A donor beside a square quantum well in a magnetic field

An electron between hard walls at z = 0 and 1 has H = ½(p + A)² − 1/r, with r measured from z = −0.25 on the axis, and A = 0.25(−y, x), in effective atomic units. In the continuum, enclose E, the lowest level with L_z = −1, measured from ½π² + 0.25.

Bounds are rounded outwards (lower ones down, upper ones up), with the costs Δ rounded down, and θ and the lowest K up. Percentages come from the printed bounds, and the one after “at most” is rounded up.

With ρ the distance in the plane, 1/r ≤ 1/ρ, and dropping the diamagnetic term gives the two-dimensional level n = 3/2, E ≥ −2/9 − 0.5, the last term being B(L_z − 1)/2.

Subband n is sin(nπz). The next six subbands, 2, 3, 4, 5, 6 and 7, cost 3, 8, 15, 24, 35 and 48 times ½π² more than the lowest, or at least Δ = 14.8, 39.4, 74, 118, 172 and 236. Hydrogen's ground state and the diamagnetic inequality give ⟨1/r⟩ ≤ √(2⟨K⟩) for the whole kinetic energy K. The ratio of that bound to K's excess over the threshold falls as K grows. So in the higher subbands it is greatest at their lowest K, about 20, where it's √40/14.8 ≤ θ = 0.43. So 0.57Δ is left after the attraction. Let V(ρ) be the elements of 1/r from the lowest subband, with V₁ the diagonal one. Keeping that subband alone, the planar well of depth V₁ bounds E from above. Completing a square with each higher subband's remaining cost gives the deeper well W = V₁ + ΣV²/(0.57Δ), which bounds it from below. The table shows three of the V. Its W sums five, unrounded, and charges the rest of the variance to the sixth Δ.
ρ | 1/ρ | V₁ | V to 2 | V to 3 | V to 4 | variance of 1/r | W | 1.2/ρ − 0.255 + 0.03125ρ²
0.04 | 25.0 | 1.42 | 0.37 | 0.11 | 0.066 | 0.16 | 1.44 | 29.7
0.07 | 14.3 | 1.42 | 0.37 | 0.11 | 0.064 | 0.15 | 1.43 | 16.9
0.1 | 10.0 | 1.41 | 0.36 | 0.11 | 0.062 | 0.15 | 1.42 | 11.7
0.2 | 5.00 | 1.36 | 0.32 | 0.086 | 0.048 | 0.11 | 1.37 | 5.75
0.4 | 2.50 | 1.21 | 0.23 | 0.042 | 0.024 | 0.055 | 1.22 | 2.75
0.6 | 1.67 | 1.06 | 0.15 | 0.016 | 0.012 | 0.024 | 1.06 | 1.76
1 | 1.00 | 0.800 | 0.067 | 1.9e-4 | 0.0041 | 0.0045 | 0.801 | 0.976
2 | 0.500 | 0.467 | 0.014 | −0.0012 | 9.2e-4 | 1.9e-4 | 0.467 | 0.470
3 | 0.333 | 0.323 | 0.0045 | −5.3e-4 | 3.3e-4 | 2.1e-5 | 0.323 | 0.426
5 | 0.200 | 0.198 | 0.0010 | −1.4e-4 | 8.1e-5 | 1.1e-6 | 0.198 | 0.766
The last column is proved to exceed W, so E ≥ −0.5 + 0.255 − 1.2²/(2·1.5²) ≥ −0.565. The mean squared separation along z is 1·(31/48 − 0.5/π²) ≈ 0.595, so far out V₁ ≈ 1/ρ − 0.298/ρ³.

Fine staircases put V₁'s level between −0.445027 and −0.444933, so E ≤ −0.444933. All the V² add up to the variance of 1/r in the lowest subband, so W's sum can stop after a few terms, with the remainder charged to the next Δ:
terms | next Δ | lower | gap/binding | seconds
0 | 14.8 | −0.445206 | 0.061% | 0.6
1 | 39.4 | −0.445204 | 0.061% | 0.6
2 | 74 | −0.445203 | 0.061% | 0.6
3 | 118 | −0.445203 | 0.061% | 0.5
5 | 236 | −0.445203 | 0.061% | 0.5
So one subband misses at most 0.061% of the binding energy, which is taken at the upper bound. The staircases' own error is 35% of the last gap.

The one-subband state has ⟨ρ⟩ ≈ 2.18 and ⟨V₁⟩ ≈ 0.486, and ⟨V²⟩/Δ is 0.0014/14.8 ≈ 9.5e-5 for 2, 1.8e-5/39.4 ≈ 4.6e-7 for 3, 9.2e-6/74 ≈ 1.2e-7 for 4, 6.7e-7/118 ≈ 5.7e-9 for 5 and 6.7e-7/172 ≈ 3.9e-9 for 6 (uncertified).

Moving the donor (at the centre only odd n couple):
its z | θ | lower | upper | gap/binding
0.5 | 0.24 | −0.517745 | −0.517573 | 0.033%
0.375 | 0.43 | −0.514452 | −0.514130 | 0.063%
0.25 | 0.43 | −0.505213 | −0.504737 | 0.094%
0.125 | 0.43 | −0.491951 | −0.491486 | 0.095%
0 | 0.43 | −0.476747 | −0.476360 | 0.081%
−0.25 | 0.43 | −0.445203 | −0.444933 | 0.061%